Relaxation rate of a kinetically constrained three-state chain

In equilibrium the sites of an infinite chain independently hold 0, 1 or 2, with probabilities 1/6, 1/2 and 1/3. Site i is redrawn at rate 1 in the surroundings 0·0, 0·1, 1·0, 1·1, 2·1, 2·2 and at rate 2 in the surroundings 0·2 (the dot is site i), and is frozen otherwise. Bound the generator's gap Δ.

All bounds are rounded outwards (lower ones down, upper ones up). The percentage width comes from the printed bounds, as does the percentage after “at least”, which is rounded down.

Minus the generator is H = Σhᵢ, where hᵢ = g(1 − average over site i), and the rate g depends on the context, which is written with a dot for that site. A site with 1 on its right is always mobile, so that string can spread to free any site, and only constants are invariant.

On 2 free sites (in parentheses) between fixed ones, the slowest blocks of H are
0(00,01,02,10,11,12,20,21,22)2: [[15,−6,−4,−3,0,0,−2,0,0], [−2,11,−4,0,−3,0,0,−2,0], [−2,−6,18,0,0,−6,0,0,−4], [−1,0,0,3,0,0,−2,0,0], [0,−1,0,0,3,0,0,−2,0], [0,0,−2,0,0,6,0,0,−4], [−1,0,0,−3,0,0,9,−3,−2], [0,−1,0,0,−3,0,−1,7,−2], [0,0,−2,0,0,−6,−1,−3,12]]/6, characteristic polynomial x(3x³ − 15x² + 20x − 5)(9x⁵ − 81x⁴ + 262x³ − 375x² + 234x − 48), eigenvalues 0, 0.323, 0.391, 1.18, 1.25, …
1(00,01,02,10,11,20,21,22)2: [[15,−6,−4,−3,0,−2,0,0], [−2,11,−4,0,−3,0,−2,0], [−2,−6,8,0,0,0,0,0], [−1,0,0,3,0,−2,0,0], [0,−1,0,0,3,0,−2,0], [−1,0,0,−3,0,9,−3,−2], [0,−1,0,0,−3,−1,7,−2], [0,0,0,0,0,−1,−3,4]]/6, characteristic polynomial x(3x − 2)(3x³ − 13x² + 16x − 5)(3x³ − 15x² + 20x − 5), eigenvalues 0, 0.323, 0.477, 2/3, 1.45, …

Upper bounds. A test function Σₓe^(ikx)uₓ gives Δ ≤ f/S, its Dirichlet form over its variance, per site. Below, [w] is 1 where the string w occurs and 0 elsewhere. For u = [12] at k = π, f sums probability × rate × |change|² over one direction of each move that contributes: 0(1→0)2 1/36 × 1/3 × 1; 0(2→1)2 1/54 × 1 × 1; 1(2→0)0 1/36 × 1/6 × 1; 1(2→0)1 1/12 × 1/6 × 1; 1(2→1)0 1/36 × 1/2 × 1; 1(2→1)1 1/12 × 1/2 × 1; 2(1→0)2 1/18 × 1/6 × 1; 2(2→1)2 1/27 × 1/2 × 1. S is the Fourier sum of the covariances at all distances. The best few distinct bounds from each length of string, with k the best multiple of π/2 or π/3 for each u:
u | mean | covariance at distance 0, 1, … | k | S | f | Δ ≤
[0] | 1/6 | 5/36 | 0 | 5/36 | 25/216 | 5/6
[10] | 1/12 | 11/144, −1/144 | 0 | 1/16 | 13/216 | 26/27
[12] | 1/6 | 5/36, −1/36 | π | 7/36 | 7/54 | 2/3
[112] | 1/12 | 11/144, −1/144, −1/144 | π | 11/144 | 7/108 | 28/33
[122] | 1/18 | 17/324, −1/324, −1/324 | π | 17/324 | 7/162 | 14/17
Optimizing u on 1, 2, 3, 4, 5 sites (2, 6, 18, 54, 162 parameters, 0.08 s) gives Δ ≤ 5/6, 0.618, 0.423, 0.393, 0.388 at k = 0, π, π, π, π.

Lower bounds. Let εₘ be the least nonzero level of m consecutive terms with the worst fixed boundary. Terms more than 1 apart commute, so their products are ≥ 0, and ‖h‖ ≤ 2. Squaring the block and adding its translates, as Knabe did, then gives Δ ≥ (mεₘ − 2)/(m − 1), which no length below makes positive. More flexibly, a semidefinite program makes Σᵢⱼhᵢhⱼ/(m − |i − j|) − γΣhᵢ/m + Y⊗1 − 1⊗Y ≥ 0 on the block, where Y acts on the excited states of m − 1 terms, within each class of strings that they connect. Over all translates Y cancels and only distant products are missing, so H² ≥ γH and Δ ≥ γ.
m | largest matrix | εₘ ≥ | that boundary | unknowns in Y | γ | seconds
2 | 9 | 0.3233 | 0…2 | 21 | fails (≈ −0.25) | 0.02
3 | 27 | 0.1306 | 1…2 | 292 | 0.0314 | 0.09
4 | 81 | 0.1295 | 1…0 | 3108 | 0.342 | 5
5 | 243 | 0.1168 | 1…0 | – | not run | 0.3

What mattered at m = 3. Each version of that inequality is limited by a worst block state (uncertified), whose products at distance 0, 1, … add up to about the best γ, in units of its energy. With Y = 0 it has 24, 51, 25% of its energy on successive terms, whereas Y forces equal shares.
version | % of its energy in the leading contexts | products by distance | γ
Y = 0 | 2·2: 32, 1·1: 23, 0·2: 21, 1·0: 12, the rest: 12 | 1.207, −1.612, 0.028 | none
no products beyond distance 1 | 2·2: 38, 0·2: 21, 1·0: 13, 2·1: 11, the rest: 17 | 1.212, −1.310 | none
full | 2·1: 31, 2·2: 28, 0·2: 17, 1·1: 12, the rest: 12 | 1.1728, −1.1854, 0.0440 | 0.0314

So 0.342 ≤ Δ ≤ 0.388, a width of 12% of the upper bound. The level ε₅ ≤ 0.1169, with 16, 35, 30, 15, 4% of its energy on successive terms, lies at least 65% below Δ: the ends put it inside the bulk gap.